How strongly is ²⁰²Hg–⁴He bound?

Let ρ = r/(4.2 Å) > 0 be the scaled separation in ²⁰²Hg–⁴He, and u = 1/ρ. At rotational quantum number J, in cm⁻¹,

H = −B d²/dρ² + BJ(J + 1)u² + V, B = 0.2435, V = −8.5u⁶ − 47u⁸ + 42.9u¹⁰.

B belongs to the reduced mass 3.925 daltons. V was fitted to counterpoise-corrected CCSD(T) energies in a diffuse triple-zeta basis from 3.6 to 8.0 Å (rms error 2% of the depth), so its coefficients are not the true long-range constants. The rounded numbers define H, whose continuum starts at 0.

Bound the lowest energy E at J = 0, and find the highest J at which H has a negative eigenvalue. All claims are about this model, not about experiment.

Bounds, including the tabulated min U and any figure marked "at least" or "at most", are rounded outwards (lower ones down, upper ones up). The percentages below come from the printed numbers.

V is lowest at u = 0.9979 (r = 4.209 Å), so E ≥ −12.603. The harmonic quantum there is 21.36. For any W(u), H = B(−d/dρ + W)(d/dρ + W) + U at J = 0, with U = V − 0.2435(W² + u² dW/du), so E ≥ min U. The wall 42.9u¹⁰ keeps U bounded below only if W has degree at most 5, with a top coefficient of at most 13.3 in size. With a constant and one power, the bounds and their slack (the distance to the best upper bound below, −4.352668) are:

W | min U | slack/zero-point energy (8.25)
6.7 − 7u | −11.0 | 81%
6.2 − 7u² | −9.4 | 61%
5.7 − 7u³ | −8.0 | 44%
5.2 − 7.5u⁴ | −6.7 | 28%
4.7 − 7.6u⁵ | −5.5 | 14%

The best of these has U ≈ −5.379 + 17.396u⁵ + 0.753u⁶ − 47.000u⁸ + 28.835u¹⁰, with minima −5.38 at u = 0 and −5.42 at u = 0.99. Each row below adds the power for which the search found the highest bound (the time is for its last solution alone):

added | W | min U | slack | time
u³ | 3.55 + 5.34u³ − 12.344u⁵ | −4.387 | 0.42% | 200 ms
u² | 4.2028 − 3.711u² + 9.312u³ − 13.2654u⁵ | −4.366 | 0.16% | 400 ms
u⁴ | barely better | – | – | 100 ms
u | 2.829766 + 10.391427u − 30.051399u² + 39.354528u³ − 15.71714u⁴ − 10.2728u⁵ | −4.352716 | 0.00058% | 200 ms

From above, ρ^37 exp(−32.3ρ) has ⟨uⁿ⟩ = 64.6ⁿ(74 − n)!/74!. Its kinetic energy is 3.480 and ⟨V⟩ = −4.631 − 23.458 + 20.828, so E ≤ −3.78. With the same exponential, Ritz's method gives −4.279 with ρ^36 to ρ^39, −4.3479 with ρ^34 to ρ^43, −4.352666 with ρ^27 to ρ^56 and −4.352668 with ρ^17 to ρ^76. The dissociation energy of ²⁰²Hg–⁴He thus lies in [4.352668, 4.352716] cm⁻¹, at least 34.5% of the well's depth. The harmonic level, min V plus half the quantum or −1.923, is too high by at least 2.4.

Rotation unbinds the pair once 0.2435J(J + 1) + U/u² ≥ 0 everywhere. With W = 0, V/u² ≥ −13.07, which rules out J ≥ 7. With W = 4.82u − 8.5u⁵,

U/u² ≈ −6.831 + 21.801u⁴ − 47.000u⁶ + 25.307u⁸ ≥ −6.849,

and 0.2435·5·6 = 7.305 rules out J ≥ 5. At J = 4, 60 powers of ρ give an energy of at most −0.768. So the last bound rotational level of ²⁰²Hg–⁴He has J = 4.

Gaps and ratios use the printed bounds unless stated. Intermediate decimals and uncertified values are each rounded from full precision, but the harmonic level uses the printed min V and quantum. The final lower bound is that of the W with 6 adjustable terms.